The mixture A₃B₂ in a three-dimensional trap, with Gaussian forces

Three bosons A of mass 4 and two bosons B of mass 1 move in ℝ³, each with p²/2m + ½mx² (ħ = ω = 1). A pair at distance r has V = −exp(−r²) for AA, V = 2 exp(−r²) for AB and V = −0.5 exp(−r²) for BB. E is the ground-state energy.

Bounds, including those on the pairs' levels, are rounded outwards (lower ones down, upper ones up). The gap and percentages come from the printed numbers.

The total mass is 12 + 2 = 14. Post's identity makes H − 3/2 a sum of pair terms ½wp² + ½kr² + V, with k = mm′/14 and w = (m + m′)²/(14mm′). Bazley's projection certifies their levels.
pair | number | k | w | √(wk) | first order | level ≥
AA | 3 | 8/7 | 2/7 | 0.5714 | 0.8571 − 0.5443 | 0.2711
AB | 6 | 2/7 | 25/56 | 0.3571 | 0.5357 + 0.5926 | 0.9029
BB | 1 | 1/14 | 2/7 | 0.14286 | 0.2143 − 0.0962 | 0.0833
So E ≥ 1.5 + 3 × 0.2711 + 6 × 0.9029 + 0.0833 = 7.8140.

The internal kinetic energy of A₃ and B₂ can be reshared, since any normalized mix of pᵢ − P/N, pⱼ − P′/N′ and two species' relative momentum is conjugate to r, with P and P′ their total momenta. A share s from N bosons of total mass M gives like pairs w = 4s/M, and n unlike pairs √w = Σ√(s(N − 1)²/Mn) + √((M + M′)²/14MM′n). A gives 0.956 (was 6/7) to AA and 0.044 (was 1/7) to AB; B gives 0.637 (was 6/7) to AB and 0.363 (was 1/7) to BB (0.27 s to optimize).
pair | w, rounded down | √(wk) | first order | level ≥
AA | 0.956 × 1/3 ≥ 0.31866 | 0.60348 | 0.9052 − 0.5294 | 0.3349
AB | [√(0.044 × 1/18) + √(0.637 × 1/12) + √(7/72)]² ≥ 0.35004 | 0.31625 | 0.4744 + 0.6540 | 0.8600
BB | 0.363 × 2 ≥ 0.72600 | 0.2277 | 0.3416 − 0.0583 | 0.2707
Now E ≥ 1.5 + 3 × 0.3349 + 6 × 0.8600 + 0.2707 = 7.9354.

From above take exp(−½Σar²), with a = 1.56 for AA, 0.135 for AB and 0.11 for BB. A pair has ⟨r²⟩ = (3/2)R and ⟨exp(−r²)⟩ = (1 + R)^(−3/2), where R is its resistance in a network of conductances a. Modes within A have stiffness 3 × 1.56 + 2 × 0.135 = 4.95 and within B have stiffness 3 × 0.135 + 2 × 0.11 = 0.625. Energies are rounded up.
pair | R | (3/4)a(1/m + 1/m′) | (3/4)kR | ⟨V⟩ | all such pairs
AA | 2/4.95 ≈ 0.40404 | 0.5850 | 0.3464 | −0.6010 | 0.9912
AB | (2/3)/4.95 + (1/2)/0.625 + 1/0.8100 ≈ 2.1692 | 0.1266 | 0.4649 | 0.3545 | 5.6760
BB | 2/0.625 ≈ 3.200 | 0.1650 | 0.1715 | −0.0580 | 0.2785
With the centre of mass, E ≤ 8.4457.

So 7.9354 ≤ E ≤ 8.4457. The gap 0.5103 is 13% of the trial state's Σ|⟨V⟩| = 3.99, and resharing closed 19% of Post's. Gaussians of the unrounded widths overshoot the reshared levels by totals of 0.0060 for AA, 0.4825 for AB and 0.0130 for BB, leaving 0.0088 for the trial state's extra kinetic energy and rounding. Repulsion wins, as E is above the free 7.5.

Changing only AB gives:
V for AB | A's share to AB | Post | reshared | upper
−2 exp(−r²) | 0.32 | 0.454 | 0.584 | 0.676
exp(−r²) | 0.045 | 6.997 | 7.111 | 7.251
4 exp(−r²) | 0.054 | 8.703 | 8.801 | 10.228